Ground state of 12 particles with the Riesz repulsion 1/r² on a sphere under gravity

12 identical classical particles lie on the sphere ρ² + z² = 1, each with the energy U = (1 + z) (ρ is the distance from the z axis). Each of the 66 pairs adds v = 1/r², with r the straight-line distance. Enclose the lowest energy E₀ over all configurations.

Bounds are rounded outwards (lower ones down, upper ones up). Gaps come from the printed bounds.

The tangent in r² at r = 1.48 gives v ≥ 0.91307 − 0.20843r² (rounded outwards). All points lie in a ball of squared radius 1, so Σ_pairs r² ≤ 144, while U ≥ 0, and E₀ ≥ 30.2.

The best of 600 numerical descents (point group C3v), with its particles grouped by place on the meridian, and with distances and energies from the unrounded positions:
particles | ρ | z | azimuths φ (°) | nearest r | ΣU | Σv within
3 | 0.661 | 0.75 | 0 120 240 | 1.07 | 5.251 | 2.288
3 | 0.996 | 0.091 | 60 180 300 | 1.012 | 3.272 | 1.008
3 | 0.961 | −0.277 | 0 120 240 | 1 | 2.169 | 1.083
3 | 0.565 | −0.825 | 60 180 300 | 0.979 | 0.525 | 3.130
Pairs between rows add 5.921 (1 with 2), 4.587 (1 with 3), 2.848 (1 with 4), 6.245 (2 with 3), 5.142 (2 with 4), 7.141 (3 with 4). The total, verified and rounded up, gives E₀ ≤ 50.610.

Let K(x, x′) = Σ_m K_m(s, s′) cos m(φ − φ′), s being the place on the meridian. If each K_m is a positive semidefinite form in a few functions of s, then Σ_ij K, with i = j included, is a sum of squares. Subtracting it and sharing the one-body terms among the pairs gives E₀ ≥ 66 min [v − 2K(x, x′) + W(x) + W(x′)] with W = [U − K(x, x)]/11. With functions adapted to the trial configuration above, a semidefinite program picks K at sampled positions, and the minimum is then bounded rigorously on small cells that cover all positions. Its dual, the relaxed optimum, is a pair distribution that no configuration need have. The table gives its (uncertified) particle count and mean z in zones cut midway between the rows above, omitting zones with under 0.01 and merging neighbours whose means nearly coincide. Gaps are relative to 12a|v′(a)| = 23.5, with a = 1.01 the median nearest distance.
functions for m = 0, 1, … | relaxed optimum | lower bound | gap | seconds
4 2 | 0.05 at 0.84, 0.37 at 0.03, 11.51 at −0.19, 0.07 at −0.8 | 41.07 | 41% | 5.9
5 3 1 1 | 3.85 at 0.62, 0.87 at 0.42, 7.28 at −0.58 | 46.50 | 17% | 3.9
7 5 4 2 1 | 2.74 at 0.69, 2.9 at 0.23, 3.18 at −0.32, 3.18 at −0.78 | 50.503 | 0.46% | 7.6
9 7 6 5 4 2 1 1 | 2.76 at 0.73, 3.01 at 0.17, 3.29 at −0.3, 2.94 at −0.8 | 50.598 | 0.051% | 7.0

Most of the best kernel's gap of 0.012 is lost in passing from sampled positions to whole cells.

The number n of particles with z > cos(11π/32) ≈ 0.471 is 3 in the trial and 2.74 in the best kernel's relaxed optimum. Adding up the table's zones by their means would give 2.76, but the cut runs through a zone. Once n is fixed, pairs with two, one or no particles there can have separate minima. For n = 3 a new kernel gives 3 × 0.766732 + 27 × 0.766676 + 36 × 0.766634 ≥ 50.599. One more kernel is made for n = 0 to 2 together and one for n = 4 to 12 together (15 s in all), and each n takes the best bound from any kernel, the earlier ones included:
n | E, at least
0 to 1 | 50.598
2 to 4 | 50.599
5 | 50.615
6 to 12 | 50.632
Bounds above 50.610 rule out all but n = 0 to 4 for a ground state. In all, 50.598 ≤ E₀ ≤ 50.610, a gap of 0.051% against the tangent's 87%.